(s + p)⊗t₁ᵤ pseudo-Jahn–Teller model with a state-dependent frequency and anharmonicity: sixth level of a sector

A level |s⟩ (σz = −1) and three degenerate levels |i⟩ (σz = +1) are mixed by three degenerate vibrations aᵢ. Their number of quanta, N = Σaᵢ†aᵢ, has no cut-off, and in units of one quantum
H = N + 1.5σz + 0.25σzN + 0.25N(N − 1) + Σᵢ(|s⟩⟨i| + |i⟩⟨s|)(aᵢ + aᵢ†).
Enclose the sixth-lowest eigenvalue E among the states that H connects to |s⟩ with no quanta.

Bounds are rounded outwards (lower ones down, upper ones up). Gaps and percentage errors come from the printed numbers.

Rotations and reflections leave one state for each N: (Σaᵢ†²)ʲ on the starting state for N = 2j, and Σaᵢ†|i⟩⟨s| on that for N = 2j+1. Raising an |s⟩ state gives Σaᵢaᵢ† = N + 3 as the squared norm, and lowering it gives N. In this chain d(n) = ⟨n|H|n⟩ and β(n) = ⟨n−1|H|n⟩², counting sites from 0.
d(2j) = 2j − 1.5 − 0.25(2j) + 0.25(2j)(2j−1) = j² + j − 1.5, β(2j) = 2j.
d(2j+1) = (2j+1) + 1.5 + 0.25(2j+1) + 0.25(2j+1)(2j) = j² + 3j + 2.75, β(2j+1) = 2j+3.
Thus d = −1.5, 2.75, 0.5, 6.75, 4.5, 12.75, 10.5, 20.75, … and β = 0, 3, 2, 5, 4, 7, 6, 9, ….

For any weight q > 0, a link can lower the energy by at most qψ(n)² + (β/q)ψ(n−1)², by a completed square. So H ≥ diag R, with R(n) = d(n) − q(n) − β(n+1)/q(n+1) and q(0) = 0. For the tail, q(2j) = 2j and q(2j+1) = 2j+3 give
R(2j) = j² + j − 1.5 − 2j − 1 = j² − j − 2.5,
R(2j+1) = j² + 3j + 2.75 − (2j+3) − 1 = j² + j − 1.25.
Beyond site 9, R(n) ≥ R(10) = 17.5 ≥ x = 8.903, so there the pivots of H − x, eliminated inwards by p(n) = d(n) − x − β(n+1)/p(n+1), are at least q(n). From q(10) = 10, rounding down:
p(9): 21.847 − 10/10 → 20.847
p(8): 9.597 − 11/20.847 → 9.069
p(7): 11.847 − 8/9.069 → 10.964
p(6): 1.597 − 9/10.964 → 0.776
p(5): 3.847 − 6/0.776 → −3.885
p(4): −4.403 + 7/3.885 → −2.602
p(3): −2.153 + 4/2.602 → −0.616
p(2): −8.403 + 5/0.616 → −0.287
p(1): −6.153 + 2/0.287 → 0.815
p(0): −10.403 − 3/0.815 → −14.084
With five negative pivots, Sylvester's law of inertia allows at most five levels below x, so E ≥ 8.903.

Cutting the chain after site 9 can only raise each level (Ritz). At x = 8.905, rounding up:
p(9): 21.845 → 21.845
p(8): 9.595 − 11/21.845 → 9.092
p(7): 11.845 − 8/9.092 → 10.966
p(6): 1.595 − 9/10.966 → 0.775
p(5): 3.845 − 6/0.775 → −3.896
p(4): −4.405 + 7/3.896 → −2.608
p(3): −2.155 + 4/2.608 → −0.621
p(2): −8.405 + 5/0.621 → −0.353
p(1): −6.155 + 2/0.353 → −0.489
p(0): −10.405 + 3/0.489 → −4.27
Six are negative, so E < 8.905.

Likewise, with more digits and enough sites to converge, for levels 1 to 7:
level | uncoupled | lower | upper
1 | −1.5 | −2.2398 | −2.2397
2 | 0.5 | −0.5793 | −0.5792
3 | 2.75 | 2.8761 | 2.8762
4 | 4.5 | 3.8614 | 3.8615
5 | 6.75 | 7.9481 | 7.9482
6 | 10.5 | 8.9041 | 8.9042
7 | 12.75 | 14.4526 | 14.4527
Levels 5 and 6 stay at least 0.955 apart.

Levels 5 to 7 have the mean spacing D ≈ 3.25. Each row is a separate certificate, whose pivots keep more digits than the worked ones.
last site kept | lower (pivots) | upper (chain cut there) | gap/D | time
5 | 3.5 (tail) | 13.6 | 3.1 | 3 ms
6 | 8.80 | 9.44 | 0.20 | 3 ms
7 | 8.899 | 8.939 | 0.012 | 3 ms
8 | 8.9021 | 8.9062 | 0.0013 | 3 ms
10 | 8.9041719 | 8.9041746 | 8.3e-7 | 3 ms
11 | 8.904173567 | 8.904173599 | 9.8e-9 | 3 ms
(tail): set by the least R further out.

The uncertified eigenvector's largest weights are 56% on site 6, 21% on site 3 and 12% on site 4, with ⟨N⟩ ≈ 5.07 and ⟨σz⟩ ≈ −0.393. Second-order perturbation theory about site 6 gives 10.5 − 6/2.25 − 9/10.25 ≈ 6.955, which is too low by 60% of D.